Ising model on the bcc lattice: how to share the energy among clusters

The infinite bcc lattice consists of the integer points (x, y, z) with all three coordinates even or all odd, with metric R² = x² + y² + z². Each site has a spin σ = ±1, and H = Σ J σᵢσⱼ − Σ h σᵢ, counting each pair once, with couplings labelled by symmetry class.

class | R² | example | pairs per site
1 | 3 | (0,0,0) to (1,1,1) | 4
2 | 4 | (0,0,0) to (2,0,0) | 3
3 | 8 | (0,0,0) to (2,2,0) | 6

Bound the ground-state energy per site, E₀, for (J₁, J₂, J₃, h) = (6, −3, 4, 38), (3, 1, 1, 26) and (4, 3, 2, 40).

With spatial averages M = ⟨σ⟩ and C = ⟨σᵢσⱼ⟩, the energy per site is E = 4J₁C₁ + 3J₂C₂ + 6J₃C₃ − hM. If a cluster's energy ε averages to E over its symmetry images, then E₀ ≥ min ε. Equal shares divide each coefficient by the number of such terms in the cluster. Optimized shares, from a linear program, move weight between terms that are congruent under the lattice's symmetries. Consistent marginals also allow differences of congruent products that are not in H, which average to zero too. Every bound is checked exactly on all states. The clusters need not be nested, and a site's letter also stands for its value.

sites | cluster | terms in M, C₁, C₂, C₃ | states up to symmetry
9 | a (0,0,0), b (2,0,0), c (0,2,0), d (2,2,0), e (1,1,1), f (0,0,2), g (2,0,2), k (0,2,2), l (2,2,2) | 9, 8, 12, 12 | 44
10 | a (0,0,0), b (2,0,0), c (0,2,0), d (2,2,0), e (−1,1,1), f (3,1,1), g (0,0,2), k (2,0,2), l (0,2,2), m (2,2,2) | 10, 8, 12, 12 | 123
12 | a (0,0,0), b (2,0,0), c (0,2,0), d (2,2,0), e (1,−1,1), f (−1,1,1), g (3,1,1), k (1,3,1), l (0,0,2), m (2,0,2), o (0,2,2), p (2,2,2) | 12, 16, 12, 16 | 354
14 | a (1,1,−1), b (0,0,0), c (2,0,0), d (0,2,0), e (2,2,0), f (1,−1,1), g (−1,1,1), k (3,1,1), l (1,3,1), m (0,0,2), o (2,0,2), p (0,2,2), r (2,2,2), s (1,1,3) | 14, 24, 12, 24 | 554

For (6, −3, 4, 38), take σ = −1 only where z ≡ 0 mod 3 (3-site cell, C11b order). Its moments (M, C₁, C₂, C₃) are (1/3, −1/3, 5/9, 1/9), so E₀ ≤ −23. The table gives a lowest state of each cluster under equal shares, and its lower bounds. Gaps, in brackets, are relative to the ordering energy (a uniformly random configuration’s energy minus this one’s), 23. An entry “same” repeats the bound to its left.

sites | lowest state | equal | optimized | marginals
9 | ++++−++++ | −347/9 (68%) | −23 | same
10 | +−+−−++−+− | −35 (52%) | −131/5 (14%) | −26 (13%)
12 | +++−−−+++++− | −83/3 (20%) | −71/3 (2.9%) | −118/5 (2.6%)
14 | +++++−−−−+++++ | −177/7 (9.9%) | −23 | same

So E₀ = −23. On 9 sites equal shares pick ++++−++++, which, averaged over the cluster's symmetries, gives ⟨e⟩ = −1 but ⟨a⟩ = 1, although these are congruent. On 10 sites optimized shares still allow ++++++−−−− (6/25), +++++−−+−+ (16/25), ++−−++−−++ (2/25) and +−+−−++−+− (1/25), which give ⟨ackm⟩ = 9/25 but ⟨ablm⟩ = −7/25.

For (3, 1, 1, 26), take σ = −1 only where 3x − z ≡ 0 mod 8 (4-site cell). Its moments are (1/2, 0, 1/3, 1/6), so E₀ ≤ −11. Gaps, in brackets, are relative to the ordering energy, 11.

sites | lowest state | equal | optimized | marginals
9 | ++++−++++ | −209/9 (111%) | −35/3 (6.1%) | same
10 | ++++−−++++ | −93/5 (69%) | −38/3 (15%) | −87/7 (13%)
12 | +++−−−+++++− | −41/3 (24%) | −12 (9.1%) | −35/3 (6.1%)
14 | ++++−−−+++++−+ | −85/7 (10%) | −81/7 (5.2%) | −23/2 (4.5%)

So −23/2 ≤ E₀ ≤ −11. On 10 sites optimized shares still allow ++++++−−−− (1/6), +++++−−+−+ (2/3), ++−−++−−++ (1/9) and +−+−++−+−+ (1/18), which give ⟨acgl⟩ = 1 but ⟨abcd⟩ = 1/3.

For (4, 3, 2, 40), take σ = −1 only at (0,0,0), with periods (1,1,1), (−1,3,−1), (−1,−1,3) (4-site cell). Its moments are (1/2, 1/4, 0, 0), so E₀ ≤ −16. Gaps, in brackets, are relative to the ordering energy, 16.

sites | lowest state | equal | optimized | marginals
9 | ++++−++++ | −235/9 (63%) | −83/5 (3.8%) | same
10 | +++++−−+−+ | −21 (31%) | −18 (13%) | −125/7 (12%)
12 | +++−−−+++++− | −55/3 (15%) | −257/15 (7.1%) | −219/13 (5.3%)
14 | ++++−−−+++++−+ | −353/21 (5.1%) | −347/21 (3.3%) | same

So −347/21 ≤ E₀ ≤ −16.

The linear programs for the two largest clusters took 0.2 s on 12 sites and 0.2 s on 14 sites.